Building the Kantorovich potential of three electrons on 8 sites of a diamond lattice

A finite lattice model has three electrons, at most one per site. With coordinates in units of 1/√3, the sites are A (2,1,0), B (1,0,1), C (3,2,1), D (1,4,1), E (0,1,2), F (4,1,2), G (2,3,2), H (1,2,3). The softened Coulomb pair energy 300/√(r² + 4) is rounded to w = 134, 116, 108, 98, 93 at squared distances r² = 1, 8/3, 11/3, 16/3, 19/3. The mean occupations are ρ = A 0.6, B 0.7, C 0.3, D 0.3, E 0.5, F 0.2, G 0.2, H 0.2. A plan is a mixture of configurations (lists of occupied sites) with these means, and V is the least mean repulsion of any plan. No quantum state with these occupations has less.

The pair energies are
    B   C   D   E   F   G   H
A 134 134 108 116 116 116 108
B     116  98 134 108 108 116
C         116 108 134 134 116
D             108  93 134 116
E                  98 116 134
F                     116 108
G                         134

Given any potential u on the sites, call a configuration's repulsion minus its sum of u its net energy. If c is the lowest of the 56 net energies, averaging gives V ≥ c + Σ u_i ρ_i. Start from the Hartree potential Σ_{j≠i} w_ij ρ_j, rounded: u = A 292, B 278, C 327, D 291, E 298, F 307, G 334, H 331. The lowest is FGH, with c = 358 − 307 − 334 − 331 = −614, so V ≥ −614 + 898.6 = 284.6.

If every lowest configuration has at most k electrons in a set S, but ρ(S) > k, raising u on S by δ gains δ(ρ(S) − k), until a fuller configuration ties. Each step scans many sets for an S with a large gain. It lists the configurations that are lowest, then one that ties with them soonest and its present net energy.
1. S = AB has ρ = 1.3 but gets none from FGH. AGH has 1 there, at 358 − 292 − 334 − 331 = −599, so δ = 15. Now u = (307, 293, 327, 291, 298, 307, 334, 331), c = −614, V ≥ 304.1.
2. S = ABDE has ρ = 2.1 but gets at most 1 from AGH, FGH. ADH has 2 there, at 332 − 307 − 291 − 331 = −597, so δ = 17. Now u = (324, 310, 327, 308, 315, 307, 334, 331), c = −631, V ≥ 322.8.
3. S = ABCE has ρ = 2.1 but gets 1 from ADH, AGH, DEF. AEG has 2 there, at 348 − 324 − 315 − 334 = −625, so δ = 6. Now u = (330, 316, 333, 308, 321, 307, 334, 331), c = −637, V ≥ 329.4.
4. S = BE has ρ = 1.2 but gets at most 1 from ADH, AEG, AGH, DEF. BEG has 2 there, at 358 − 316 − 321 − 334 = −613, so δ = 24. Now u = (330, 340, 333, 308, 345, 307, 334, 331), c = −661, V ≥ 334.2.
5. S = AB has ρ = 1.3 but gets at most 1 from AEG, BEG, DEF. ABG has 2 there, at 358 − 330 − 340 − 334 = −646, so δ = 15. Now u = (345, 355, 333, 308, 345, 307, 334, 331), c = −676, V ≥ 338.7.
6. S = ACDF has ρ = 1.4 but gets at most 1 from ABG, AEG, BEG. BDF has 2 there, at 299 − 355 − 308 − 307 = −671, so δ = 5. Now u = (350, 355, 338, 313, 345, 312, 334, 331), c = −681, V ≥ 340.7.
7. S = ACDH has ρ = 1.4 but gets 1 from ABG, AEG, BDF. ABD has 2 there, at 340 − 350 − 355 − 313 = −678, so δ = 3. Now u = (353, 355, 341, 316, 345, 312, 334, 334), c = −684, V ≥ 341.9.
8. S = C has ρ = 0.3 but gets none from ABD, ABG, ABH, AEG, BDF. BCE has 1 there, at 358 − 355 − 341 − 345 = −683, so δ = 1. Now u = (353, 355, 342, 316, 345, 312, 334, 334), c = −684, V ≥ 342.2.
9. S = ACF has ρ = 1.1 but gets 1 from ABD, ABG, ABH, AEG, BCE, BDF. ACE has 2 there, at 358 − 353 − 342 − 345 = −682, so δ = 2. Now u = (355, 355, 344, 316, 345, 314, 334, 334), c = −686, V ≥ 342.4.

The lowest configurations can now be mixed into ρ, and such a plan attains the bound:
probability | configuration | repulsion | sum of u
0.2 | ABH | 134 + 108 + 116 = 358 | 1044
0.2 | AEG | 116 + 116 + 116 = 348 | 1034
0.2 | BCE | 116 + 134 + 108 = 358 | 1044
0.2 | BDF | 98 + 108 + 93 = 299 | 985
0.1 | ABD | 134 + 108 + 98 = 340 | 1026
0.1 | ACE | 134 + 116 + 108 = 358 | 1044
Hence V = 0.2·358 + 0.2·348 + 0.2·358 + 0.2·299 + 0.1·340 + 0.1·358 = 342.4, which is 106.94 below the mean field, Σ_{i<j} w_ij ρ_i ρ_j = 449.34. Relative to that 106.94, the gap was 54% initially, 18% after step 2, 3.5% after step 5, 0.47% after step 7 and 0.19% after step 8.

A state with this density exceeds V by its mean net energy above c. The next configurations are BCD (1 above), BCH (1 above), ADE (2 above), AEF (2 above), AEH (10 above) and BDE (10 above), which ties with two others. So any state with this density, quantum or classical, whose repulsion is at most 342.5 has at least 90% of its probability on the seven lowest ones.